A renormalized lower bound for a spin-½ chain with XZX, ZIZ and XX terms

Each site n ∈ ℤ has a spin ½, with Pauli matrices Xₙ, Yₙ, Zₙ, and

H = Σₙ [−XₙZₙ₊₁Xₙ₊₂ + 0.5 (ZₙZₙ₊₂ + XₙXₙ₊₁)].

Bound the ground-state energy per site, e, by consistent marginals that a matrix-product tensor compresses.

Bounds are rounded outwards (lower ones down, upper ones up). Gaps come from the printed numbers.

Take the matrix-product state with A(↑) = [[5, 0], [0, −5]] and A(↓) = [[3, −4], [4, 3]]. On the entries 11, 12, 22 of a symmetric M, its transfer map M → ΣAMAᵀ is [[34, −24, 16], [12, −32, −12], [16, 24, 34]], with leading eigenvalue 50. Contracting with the fixed point [[0.500, 0], [0, 0.500]] (shown rounded) on both sides gives ⟨XₙZₙ₊₁Xₙ₊₂⟩ = 0.921600, ⟨ZₙZₙ₊₂⟩ = 0.000000 and ⟨XₙXₙ₊₁⟩ = −0.280000, so e ≤ −1.0615, allowing for the rounding of these means. Bond dimension χ = 48 gives e ≤ −1.1254. The best product state found has −0.8090, which puts the correlation energy at about 0.3164. Gaps to −1.1254, in brackets below, are fractions of that.

Minimizing the energy over density matrices of a window whose left and right marginals agree gives e ≥ −1.542 on 3 sites (132%), −1.531 on 4 (128%), −1.203 on 5 (25%), −1.173 on 6 (15%), −1.169 on 7 (14%) and −1.165 on 8 (13%), the last in 16 s.

Beyond six sites, keep only ω = (1⊗W⊗1)ρ(1⊗W⊗1)ᵀ, of side 4χ², where W sends the inner spins to the product of their matrices: ↑↑ → [[25, 0], [0, 25]], ↑↓ → [[15, −20], [−20, −15]], ↓↑ → [[15, 20], [20, −15]], ↓↓ → [[−7, −24], [24, −7]], and so on. If R and L multiply in one more spin's matrix on the right and on the left, the next length's ω′ ⪰ 0 has tr_right ω′ = (1⊗R)ω(1⊗R)ᵀ and tr_left ω′ = (L⊗1)ω(L⊗1)ᵀ. The state is also averaged over the rotation by π about z, which the six-site ρ must respect. The true state meets all these conditions whatever the tensor, so each entry below is a lower bound on e. A column ends when it stalls, closes the gap or grows costly.

sites | side of ρ | the tensor above | a χ = 3 tensor with energy −1.068 | a χ = 4 tensor with energy −1.086
8 | 256 | −1.171 (14%), 0.2 s | −1.165 (13%), 0.5 s | −1.165 (13%), 3 s
12 | 4096 | −1.170 (14%), 0.3 s | −1.154 (9.0%), 1 s | −1.137 (3.7%), 12 s
16 | 65536 | not run | −1.153 (8.7%), 2 s | −1.1343 (2.8%), 25 s
24 | 2²⁴ | not run | −1.153 (8.7%), 5 s | −1.1336 (2.6%), 48 s

Compression leaves a gap of 0.0082 at best in this table, 4.8 times smaller than the 0.0396 of eight full sites. A random χ = 2 tensor gives −1.172 (15%) on 12 sites. Altogether −1.1336 ≤ e ≤ −1.1254. The lower bound comes from the table's entry for 24 sites and χ = 4, and the upper from the state with χ = 48, by separate certificates that are not printed.

uncertified mean | optimum on 24 sites, χ = 4 | a trial state of large χ
XₙZₙ₊₁Xₙ₊₂ | 0.8612 | 0.8752
ZₙZₙ₊₂ | −0.2965 | −0.2543
XₙXₙ₊₁ | −0.2481 | −0.2463